Chiral Rabi model with a Stark term and a cross-Kerr term: which of two sectors lies lower

A doublet (σz = ±1, σ₊ = σ₋† = |↑⟩⟨↓|) couples to untruncated oscillators a and b. In units of a's quantum,
H = a†a + b†b + 1.5σz − 0.5σz a†a + 0.05a†a b†b + 0.6(aσ₊ + a†σ₋) + 0.6(b†σ₊ + bσ₋).
E₁ is the lowest energy among the states that H connects to |0,0,↓⟩ (no quanta in a, none in b), and E₂ the same for |0,0,↑⟩. Enclose E₂ − E₁.

Bounds are rounded outwards (lower ones down, upper ones up), and pivots are rounded down. Gaps come from the printed numbers.

First sector. aσ₊ annihilates |0,0,↓⟩, and b†σ₊ and a†σ₋ alternately generate |0,0,↓⟩, |0,1,↑⟩, |1,1,↓⟩, |1,2,↑⟩, |2,2,↓⟩, …. In this chain d(n) = ⟨n|H|n⟩ and β(n) = ⟨n−1|H|n⟩², counting sites from 0.
|j,j,↓⟩: d(2j) = j + j − 1.5 + 0.5j + 0.05j² = 0.05j² + 2.5j − 1.5, β(2j) = 0.36j.
|j,j+1,↑⟩: d(2j+1) = j + (j+1) + 1.5 − 0.5j + 0.05j(j+1) = 0.05j² + 1.55j + 2.5, β(2j+1) = 0.36(j+1).
Thus d = −1.5, 2.5, 1.05, 4.1, 3.7, 5.8, 6.45, 7.6, … and β = 0, 0.36, 0.36, 0.72, 0.72, 1.08, 1.08, 1.44, ….

Second sector. bσ₋ annihilates |0,0,↑⟩, and a†σ₋ and b†σ₊ alternately generate |0,0,↑⟩, |1,0,↓⟩, |1,1,↑⟩, |2,1,↓⟩, |2,2,↑⟩, ….
|j,j,↑⟩: d(2j) = j + j + 1.5 − 0.5j + 0.05j² = 0.05j² + 1.5j + 1.5, β(2j) = 0.36j.
|j+1,j,↓⟩: d(2j+1) = (j+1) + j − 1.5 + 0.5(j+1) + 0.05j(j+1) = 0.05j² + 2.55j, β(2j+1) = 0.36(j+1).
Thus d = 1.5, 0, 3.05, 2.6, 4.7, 5.3, 6.45, 8.1, … and β = 0, 0.36, 0.36, 0.72, 0.72, 1.08, 1.08, 1.44, ….

In the first sector, ψ = (20, −3, 1) has Σψ² = 410 and Σdψ² = −600 + 22.5 + 1.05 = −576.45, and the links subtract 2(60√0.36 + 3√0.36) ≥ 75.6, so ⟨H⟩ ≤ (−576.45 − 75.6)/410 ≤ −1.59. For any weight q > 0, a link can lower the energy by at most qψ(n)² + (β/q)ψ(n−1)², by a completed square. So H ≥ diag R, with R(n) = d(n) − q(n) − β(n+1)/q(n+1) and q(0) = 0. In the second sector, q(2j) = 1.25j and q(2j+1) = 1.25(j+1) give
R(2j) = 0.05j² + 1.5j + 1.5 − 1.25j − 0.288 = 0.05j² + 0.25j + 1.212,
R(2j+1) = 0.05j² + 2.55j − 1.25(j+1) − 0.288 = 0.05j² + 1.3j − 1.538.
Beyond site 3, R(n) ≥ R(5) = 1.262 ≥ x = −0.316, so there the pivots of H − x, eliminated inwards by p(n) = d(n) − x − β(n+1)/p(n+1), are at least q(n). From q(4) = 2.5, rounding down:
p(3): 2.916 − 0.72/2.5 → 2.628
p(2): 3.366 − 0.72/2.628 → 3.092
p(1): 0.316 − 0.36/3.092 → 0.199
p(0): 1.816 − 0.36/0.199 → 0.006
All are positive, so E₂ ≥ −0.316 > −1.59 ≥ E₁.

Conversely, for E₂, ψ = (7, −20, 4, −1) has Σψ² = 466 and Σdψ² = 73.5 + 48.8 + 2.6 = 124.9, and the links subtract 2(140√0.36 + 80√0.36 + 4√0.72) ≥ 270.78, so ⟨H⟩ ≤ (124.9 − 270.78)/466 ≤ −0.313. For E₁, q(2j) = 2j and q(2j+1) = 2(j+1) give
R(2j) = 0.05j² + 2.5j − 1.5 − 2j − 0.18 = 0.05j² + 0.5j − 1.68,
R(2j+1) = 0.05j² + 1.55j + 2.5 − 2(j+1) − 0.18 = 0.05j² − 0.45j + 0.32.
Beyond site 3, R(n) ≥ R(9) = −0.68 ≥ x = −1.593, and from q(4) = 4:
p(3): 5.693 − 0.72/4 → 5.513
p(2): 2.643 − 0.72/5.513 → 2.512
p(1): 4.093 − 0.36/2.512 → 3.949
p(0): 0.093 − 0.36/3.949 → 0.001
Hence 1.274 ≤ E₂ − E₁ ≤ −0.313 + 1.593 = 1.28.

With more digits, and the two gaps' sum relative to the splitting of about 1.28:
last site kept | E₁ | E₂ | both gaps/splitting | decided | time
1 | [−1.5921, −1.5880] | [−0.48, −0.21] | 0.21 | yes | 5 ms
2 | [−1.59126, −1.59103] | [−0.3153, −0.3065] | 0.0071 | yes | 7 ms
3 | [−1.5911902, −1.5911848] | [−0.31485, −0.31396] | 7.0e-4 | yes | 7 ms
4 | [−1.59118896, −1.59118881] | [−0.314403, −0.314375] | 2.2e-5 | yes | 6 ms
So 1.276785 ≤ E₂ − E₁ ≤ 1.276814 from the last row, against 1.5 without the coupling. The last row's upper states have ⟨a†a⟩ ≈ 0.00132, ⟨b†b⟩ ≈ 0.0239 and ⟨σz⟩ ≈ −0.955, against ⟨a†a⟩ ≈ 0.908, ⟨b†b⟩ ≈ 0.0357 and ⟨σz⟩ ≈ −0.745 (uncertified).

With the couplings scaled by λ:
λ | E₂ − E₁
0.25 | [1.48, 1.49]
0.5 | [1.43, 1.44]
0.75 | [1.36, 1.37]
1 | [1.27, 1.28]
1.25 | [1.17, 1.18]
1.5 | [1.07, 1.08]
2 | [0.852, 0.853]